Landau levels with both Rashba and Dresselhaus coupling

An electron in the continuum plane has H = ½π² + 0.6(σ_xπ_y − σ_yπ_x) + ½(σ_xπ_x − σ_yπ_y) + 0.25σ_z, with π = p + 0.25(−y, x) for a field B = 0.5, Pauli matrices σ and ħ = m = e = 1. With n the Landau index, the parity (−1)ⁿσ_z is conserved. Enclose E, the third Landau level of parity +1.

Bounds, including intermediate ones, are rounded outwards (lower ones down, upper ones up). Relative gaps come from the printed numbers.

The state (n, σ_z) has energy ½(n + ½) + 0.25σ_z. The Rashba term joins (n, ↑) to (n + 1, ↓), with the squared element 2·0.5·0.6²(n + 1) = 0.36(n + 1). The Dresselhaus term joins (n, ↓) to (n + 1, ↑), with 0.25(n + 1). The sector is a chain with energies aᵢ and bonds bᵢ from i to i + 1:
i | n, spin | aᵢ | bᵢ²
0 | 0, ↑ | 0.5 | 0.36
1 | 1, ↓ | 0.5 | 0.5
2 | 2, ↑ | 1.5 | 1.08
3 | 3, ↓ | 1.5 | 1
4 | 4, ↑ | 2.5 | 1.8
5 | 5, ↓ | 2.5 | 1.5
6 | 6, ↑ | 3.5 | 2.52
7 | 7, ↓ | 3.5 | 2
8 | 8, ↑ | 4.5 | 3.24
9 | 9, ↓ | 4.5 | 2.5
10 | 10, ↑ | 5.5 | 3.96
11 | 11, ↓ | 5.5 | 3
12 | 12, ↑ | 6.5 | 4.68
13 | 13, ↓ | 6.5 | 3.5

Cutting the chain gives upper bounds. For lower bounds, Cauchy–Schwarz trades each bond b of the tail for shifts −w and −b²/w of its two sites. If the tail then stays above ε, there are at most as many levels below ε as negative pivots dᵢ = aᵢ − ε − bᵢ²/dᵢ₊₁.

Keep 6 sites, with w alternating between 1.2 and 1.6 from b₅ on. Site 6 becomes 3.5 − 1.6 − 1.5/1.2 ≥ 0.65, and site 7 becomes 3.5 − 1.2 − 2.52/1.6 ≥ 0.72. Every two sites these rise by 0.58 and 0.55. At ε = 0.64:
  d₅ = 1.86 − 1.2 ≈ 0.660
  d₄ = 1.86 − 1.8/0.660 ≈ −0.8673
  d₃ = 0.86 + 1/0.8673 ≈ 2.013
  d₂ = 0.86 − 1.08/2.013 ≈ 0.3235
  d₁ = −0.14 − 0.5/0.3235 ≈ −1.686
  d₀ = −0.14 + 0.36/1.686 ≈ 0.074
With two negative pivots, E ≥ 0.64. The plain cut at ε = 0.93 has
  d₅ = 1.57
  d₄ = 1.57 − 1.8/1.57 ≈ 0.4235
  d₃ = 0.57 − 1/0.4235 ≈ −1.791
  d₂ = 0.57 + 1.08/1.791 ≈ 1.173
  d₁ = −0.43 − 0.5/1.173 ≈ −0.8563
  d₀ = −0.43 + 0.36/0.8563 ≈ −0.0096
With three negative pivots, E ≤ 0.93.

Keep 12 sites, with w alternating between 0.62 and 0.91 from b₁₁ on. Site 12 becomes 6.5 − 0.91 − 3/0.62 ≥ 0.75129, and site 13 becomes 6.5 − 0.62 − 4.68/0.91 ≥ 0.73714. Every two sites these rise by 0.19 and 0.21. At ε = 0.73046:
  d₁₁ = 4.76954 − 0.62 ≈ 4.1495
  d₁₀ = 4.76954 − 3.96/4.1495 ≈ 3.8152
  d₉ = 3.76954 − 2.5/3.8152 ≈ 3.11427
  d₈ = 3.76954 − 3.24/3.11427 ≈ 2.729168
  d₇ = 2.76954 − 2/2.729168 ≈ 2.036716
  d₆ = 2.76954 − 2.52/2.036716 ≈ 1.53225
  d₅ = 1.76954 − 1.5/1.53225 ≈ 0.79059
  d₄ = 1.76954 − 1.8/0.79059 ≈ −0.50724
  d₃ = 0.76954 + 1/0.50724 ≈ 2.74099
  d₂ = 0.76954 − 1.08/2.74099 ≈ 0.375522
  d₁ = −0.23046 − 0.5/0.375522 ≈ −1.56194
  d₀ = −0.23046 + 0.36/1.56194 ≈ 0.000023
With two negative pivots, E ≥ 0.73046. The plain cut at ε = 0.73063 has
  d₁₁ = 4.76937
  d₁₀ = 4.76937 − 3.96/4.76937 ≈ 3.93907165871
  d₉ = 3.76937 − 2.5/3.93907165871 ≈ 3.134702693435
  d₈ = 3.76937 − 3.24/3.134702693435 ≈ 2.735779156828
  d₇ = 2.76937 − 2/2.735779156828 ≈ 2.038316839145
  d₆ = 2.76937 − 2.52/2.038316839145 ≈ 1.533055825675
  d₅ = 1.76937 − 1.5/1.533055825675 ≈ 0.7909320495
  d₄ = 1.76937 − 1.8/0.7909320495 ≈ −0.506426007
  d₃ = 0.76937 + 1/0.506426007 ≈ 2.74399213
  d₂ = 0.76937 − 1.08/2.74399213 ≈ 0.37578287
  d₁ = −0.23063 − 0.5/0.37578287 ≈ −1.561186
  d₀ = −0.23063 + 0.36/1.561186 ≈ −0.000036
With three negative pivots, E ≤ 0.73063.

In exact arithmetic, with gaps relative to the cyclotron energy 0.5:
sites | first w | lower | upper | relative gap | seconds
3 | 1.3 | −0.2 | 2.0 | 4.4 | 0.03
4 | 0.96 | 0.1 | 1.2 | 2.2 | 0.03
5 | 1.6 | 0.37 | 1.06 | 1.4 | 0.03
6 | 1.2 | 0.64 | 0.93 | 0.58 | 0.03
8 | 0.75 | 0.728 | 0.773 | 0.090 | 0.03
10 | 0.66 | 0.7304 | 0.7343 | 0.0078 | 0.04
12 | 0.62 | 0.73046 | 0.73063 | 3.4e-4 | 0.04
15 | 0.88 | 0.73046685 | 0.73046736 | 1.0e-6 | 0.04
18 | 0.57 | 0.73046685577 | 0.73046685626 | 9.8e-10 | 0.04

The eigenstate's weights on sites 0 to 11 are about 0.2585, 0.0381, 0.1353, 0.0194, 0.0756, 0.2176, 0.1391, 0.0845, 0.0227, 0.0076, 0.0013 and 3.0e-4 (uncertified). They give ⟨σ_z⟩ ≈ 0.265.

The first three levels of each parity:
parity | level | lower | upper
+1 | 1 | −0.36977 | −0.36976
+1 | 2 | 0.17093 | 0.17094
+1 | 3 | 0.73046 | 0.73047
−1 | 1 | −0.39614 | −0.39613
−1 | 2 | 0.04442 | 0.04443
−1 | 3 | 0.55224 | 0.55225
The ground level has parity −1, and the first gap lies between 0.02636 and 0.02638, against 0.5 without spin–orbit coupling.